A donor with 35 nuclei, in a field

An electron spin 1/2 has H = 200 Sᶻ + Σ A S·I (model values, MHz) with 1 × ⁷⁵As (I = 3/2, A = 60), 4 × ²⁹Si (I = 1/2, A = 50), 6 × ²⁹Si (I = 1/2, A = 40), 12 × ²⁹Si (I = 1/2, A = 20) and 12 × ²⁹Si (I = 1/2, A = 4). Bound the lowest energy E at M = Sᶻ + Σ Iᶻ = −11, 0 and 9.

Bounds are rounded outwards (lower ones down, upper ones up), and the pieces' minima and the coefficients in Hψ/ψ are rounded down. Gains and percentages come from the printed bounds.

A star of bonds has no sign problem, so by Perron–Frobenius each group's total spin K is maximal in the lowest state, K = (3/2, 2, 3, 6, 6). Give each a piece A S·K + βSᶻ − μm, with m = Sᶻ + Kᶻ. These sum to H − μM if Σβ = 200 + 4μ, and then E ≥ μM + the sum of their minima. Their lower Breit–Rabi levels are −A/4 − μm − ½√(A²(K+½)² + 2Aβm + β²), or AK/2 ± β/2 − μm in the stretched states m = ±(K+½). With μ = 0, β = (90, 69, 41, 0, 0) gives E ≥ −106.242 − 100.159 − 95.851 − 70.000 − 14.000 = −386.252 at every M.

Barta's bound is E ≥ min Hψ/ψ for any ψ > 0, with the off-diagonal elements made negative. View a group as 2K qubits with n up, and take ψ = Π zⁿ. To the diagonal energy, flip-flops add −Σ|A|z(2K − n)/2 with the electron up, and −Σ|A|n/(2z) with it down.

M = −11. The basis state Sᶻ = 1/2, Kᶻ = (−3/2, −2, −3, −6, 1) gives E ≤ (200 − 60×3/2 − 50×2 − 40×3 − 20×6 + 4×1)/2 = −113. With μ = −6 the minima are:
  A = 60, β = 23, at m = −1: −15 − 6 − ½√(120² − 2760 + 23²) ≥ −76.157
  A = 50, β = 28, at m = −1/2: −12.5 − 3 − ½√(125² − 1400 + 28²) ≥ −76.756
  A = 40, β = 40, at m = −3/2: −10 − 9 − ½√(140² − 4800 + 40²) ≥ −83.032
  A = 20, β = 64, at m = −7/2: −5 − 21 − ½√(130² − 8960 + 64²) ≥ −80.855
  A = 4, β = 21, at m = −11/2: −1 − 33 − ½√(26² − 924 + 21²) ≥ −40.947
So E ≥ −76.157 − 76.756 − 83.032 − 80.855 − 40.947 + 66 = −291.747. With z = (0.92, 0.73, 0.51, 0.2, 0.035), Hψ/ψ is at least:
  electron up, Σn = 7: −368.84 + 57.6n₁ + 43.25n₂ + 30.2n₃ + 12n₄ + 2.07n₅, least at (0, 0, 0, 0, 7): −354.35
  electron down, Σn = 8: 127 − 62.609n₁ − 59.247n₂ − 59.216n₃ − 60n₄ − 59.143n₅, least at (3, 0, 0, 5, 0): −360.827
So E ≥ −360.827 by Barta. Diagonalizing 664 states certifies [−223.648, −223.647], with ⟨Kᶻ⟩ ≈ (−0.24, −0.43, −0.89, −3.57, −5.82).

M = 0. The basis state Sᶻ = −1/2, Kᶻ = (3/2, 2, 3, 0, −6) gives E ≤ −(200 + 60×3/2 + 50×2 + 40×3 − 4×6)/2 = −243. With μ = −4.5 the minima are:
  A = 60, β = 19, at m = 1: −15 + 4.5 − ½√(120² + 2280 + 19²) ≥ −75.771
  A = 50, β = 25, at m = 3/2: −12.5 + 6.75 − ½√(125² + 3750 + 25²) ≥ −76.461
  A = 40, β = 35, at m = 3/2: −10 + 6.75 − ½√(140² + 4200 + 35²) ≥ −82.347
  A = 20, β = 71, at m = 3/2: −5 + 6.75 − ½√(130² + 4260 + 71²) ≥ −79.184
  A = 4, β = 32, at m = −11/2: −1 − 24.75 − ½√(26² − 1408 + 32²) ≥ −34.295
So E ≥ −75.771 − 76.461 − 82.347 − 79.184 − 34.295 = −348.058. With z = (1.3, 1.3, 1.3, 1.3, 1), Hψ/ψ is at least:
  electron up, Σn = 18: −710 + 69n₁ + 57.5n₂ + 46n₃ + 23n₄ + 4n₅, least at (0, 0, 0, 6, 12): −524
  electron down, Σn = 19: 127 − 53.077n₁ − 44.231n₂ − 35.385n₃ − 17.693n₄ − 4n₅, least at (3, 4, 6, 6, 0): −527.623
So E ≥ −527.623 by Barta. Diagonalizing 3020 states certifies [−290.467, −290.466], with ⟨Kᶻ⟩ ≈ (0.99, 1.28, 1.81, 1.92, −5.65).

M = 9. The basis state Sᶻ = −1/2, Kᶻ = (3/2, 2, 3, 6, −3) gives E ≤ −(200 + 60×3/2 + 50×2 + 40×3 + 20×6 − 4×3)/2 = −309. With μ = −2 the minima are:
  A = 60, β = 63, at m = 1: −15 + 2 − ½√(120² + 7560 + 63²) ≥ −93.513
  A = 50, β = 44, at m = 3/2: −12.5 + 3 − ½√(125² + 6600 + 44²) ≥ −87.220
  A = 40, β = 16, at m = 5/2: −10 + 5 − ½√(140² + 3200 + 16²) ≥ −80.922
  A = 20, β = 30, at m = 7/2: −5 + 7 − ½√(130² + 4200 + 30²) ≥ −72.162
  A = 4, β = 39, at m = −5/2: −1 − 5 − ½√(26² − 780 + 39²) ≥ −24.822
So E ≥ −93.513 − 87.220 − 80.922 − 72.162 − 24.822 − 18 = −376.639. With z = (1.9, 2.1, 2.8, 6.6, 37), Hψ/ψ is at least:
  electron up, Σn = 27: −2524 + 87n₁ + 77.5n₂ + 76n₃ + 76n₄ + 76n₅, least at (0, 0, 6, 12, 9): −472
  electron down, Σn = 28: 127 − 45.79n₁ − 36.905n₂ − 27.143n₃ − 11.516n₄ − 2.055n₅, least at (3, 4, 6, 12, 3): −465.205
So E ≥ −472 by Barta. Diagonalizing 1140 states certifies [−324.45, −324.44], with ⟨Kᶻ⟩ ≈ (1.47, 1.96, 2.93, 5.85, −2.73).

Each bound's distance from the upper end of E's enclosure, relative to that end's gain below the basis state. The last two bounds optimize a log ψ that is quadratic in the n's:
M | gain | pieces | Barta | quadratic, lower | quadratic, upper
−11 | 110.647 | 62% | 124% | −224.40 (0.68%) | −223.647 (<0.01%)
0 | 47.466 | 121% | 500% | −299.30 (19%) | −290.400 (0.14%)
9 | 15.44 | 338% | 956% | −338.77 (93%) | −324.31 (0.84%)